Cluster expansion of a lattice gas on the oblique lattice: how to share the energy among clusters

The infinite oblique lattice consists of the integer points (x, y), with metric R² = 3x² + 2xy + 4y². Each site has an occupation n = 0 or 1, and H = Σ V nᵢnⱼ + Σ W nᵢnⱼnₖ − Σ μ nᵢ, counting each pair once, with couplings labelled by symmetry class. W acts on every image of the triangle (0,0), (1,0), (0,1) (2 per site).

class | R² | example | pairs per site
1 | 3 | (0,0) to (1,0) | 1
2 | 4 | (0,0) to (0,1) | 1
3 | 5 | (1,0) to (0,1) | 1

Bound the ground-state energy per site, E₀, for (V₁, V₂, V₃, W, μ) = (6, 1, 4, 2, 4), (10, 7, 4, 1, 8) and (4, 2, −1, 1, 12).

With spatial averages θ = ⟨n⟩, P = ⟨nᵢnⱼ⟩ and T = ⟨nᵢnⱼnₖ⟩, the energy per site is E = V₁P₁ + V₂P₂ + V₃P₃ + 2WT − μθ. If a cluster's energy ε averages to E over its symmetry images, then E₀ ≥ min ε. Equal shares divide each coefficient by the number of such terms in the cluster. Optimized shares, from a linear program, move weight between terms that are congruent under the lattice's symmetries. Consistent marginals also allow differences of congruent products that are not in H, which average to zero too. Every bound is checked exactly on all states. The clusters need not be nested, and a site's letter also stands for its value.

sites | cluster | terms in θ, P₁, P₂, P₃, T | states up to symmetry
4 | a (1,−1), b (0,0), c (1,0), d (0,1) | 4, 1, 2, 2, 2 | 10
5 | a (0,−1), b (−1,0), c (0,0), d (1,0), e (0,1) | 5, 2, 2, 2, 2 | 20
7 | a (1,0), b (2,0), c (0,1), d (1,1), e (2,1), f (0,2), g (1,2) | 7, 4, 4, 4, 6 | 72
9 | a (0,0), b (1,0), c (2,0), d (0,1), e (1,1), f (2,1), g (0,2), k (1,2), l (2,2) | 9, 6, 6, 4, 8 | 272
10 | a (0,0), b (1,0), c (2,0), d (−1,1), e (0,1), f (1,1), g (2,1), k (−1,2), l (0,2), m (1,2) | 10, 7, 6, 6, 10 | 528

The 4-site cluster can be checked by hand. The table below lists its states up to symmetry, with their sums of the terms in θ, P₁, P₂, P₃, T, and their energies.
For (6, 1, 4, 2, 4), equal shares for (θ, P₁, P₂, P₃, T) are (−1, 6, 1/2, 2, 2), which gives ε₁ ≥ −2. Adding (1/4)(a + d) − (1/4)(b + c), which averages to 0, gives ε₁′ ≥ −3/2.
For (10, 7, 4, 1, 8), equal shares are (−2, 10, 7/2, 2, 1), which gives ε₂ ≥ −4. Adding (2/3)(a + d) − (2/3)(b + c), which averages to 0, gives ε₂′ ≥ −8/3.
For (4, 2, −1, 1, 12), equal shares are (−3, 4, 1, −1/2, 1), which gives ε₃ ≥ −17/2. Adding 2(a + d) − 2(b + c), which averages to 0, gives ε₃′ ≥ −13/2.

abcd | sums of its terms | 2ε₁ | 4ε₁′ | 2ε₂ | 6ε₂′ | 2ε₃ | 2ε₃′
0000 | 0, 0, 0, 0, 0 | 0 | 0 | 0 | 0 | 0 | 0
0001 | 1, 0, 0, 0, 0 | −2 | −3 | −4 | −8 | −6 | −2
0010 | 1, 0, 0, 0, 0 | −2 | −5 | −4 | −16 | −6 | −10
0011 | 2, 0, 0, 1, 0 | 0 | 0 | −4 | −12 | −13 | −13
0101 | 2, 0, 1, 0, 0 | −3 | −6 | −1 | −3 | −10 | −10
0110 | 2, 1, 0, 0, 0 | 8 | 14 | 12 | 28 | −4 | −12
0111 | 3, 1, 1, 1, 1 | 15 | 29 | 21 | 59 | −7 | −11
1001 | 2, 0, 0, 0, 0 | −4 | −6 | −8 | −16 | −12 | −4
1011 | 3, 0, 1, 1, 0 | −1 | −1 | −1 | 1 | −17 | −13
1111 | 4, 1, 2, 2, 2 | 22 | 44 | 30 | 90 | −10 | −10

For (6, 1, 4, 2, 4), take particles only where x ≡ 0 mod 2 (2-site cell). Its moments (θ, P₁, P₂, P₃, T) are (1/2, 0, 1/2, 0, 0), so E₀ ≤ −3/2. The table gives a lowest state of each cluster under equal shares, and its lower bounds. Gaps, in brackets, are relative to the ordering energy (a uniformly random configuration’s energy minus this one’s), 5/4 + 3/2 = 11/4. Consistent marginals gain nothing over optimized shares on these clusters.

sites | lowest state | equal | optimized
4 | 1001 | −2 (18%) | −3/2
5 | 01001 | −8/5 (3.6%) | −3/2
7 | 0110110 | −25/14 (10%) | −3/2
9 | 101101101 | −2 (18%) | −3/2
10 | 0101001010 | −8/5 (3.6%) | −3/2

So E₀ = −3/2. On 4 sites equal shares pick 1001, which, averaged over the cluster's symmetries, gives ⟨b⟩ = 0 but ⟨a⟩ = 1, although these are congruent.

For (10, 7, 4, 1, 8), take particles only where x − y ≡ 0 mod 3 (3-site cell). Its moments are (1/3, 0, 0, 0, 0), so E₀ ≤ −8/3. Gaps, in brackets, are relative to the ordering energy, 3/2 + 8/3 = 25/6. Consistent marginals gain nothing over optimized shares on these clusters.

sites | lowest state | equal | optimized
4 | 1001 | −4 (32%) | −8/3
5 | 01001 | −16/5 (13%) | −8/3
7 | 0110001 | −24/7 (18%) | −8/3
9 | 101000101 | −32/9 (21%) | −8/3
10 | 0101001010 | −16/5 (13%) | −8/3

So E₀ = −8/3.

For (4, 2, −1, 1, 12), take particles only where x + y ≡ 0 mod 2 (2-site cell). Its moments are (1/2, 0, 0, 1/2, 0), so E₀ ≤ −13/2. Gaps, in brackets, are relative to the ordering energy, −9/2 + 13/2 = 2. Consistent marginals gain nothing over optimized shares on these clusters.

sites | lowest state | equal | optimized
4 | 1011 | −17/2 (100%) | −13/2
5 | 11011 | −53/5 (205%) | −13/2
7 | 1110111 | −109/14 (64%) | −13/2
9 | 101010101 | −43/6 (33%) | −13/2
10 | 1111001111 | −733/105 (24%) | −13/2

So E₀ = −13/2.

The linear programs for the two largest clusters took 0.1 s on 9 sites and 0.2 s on 10 sites.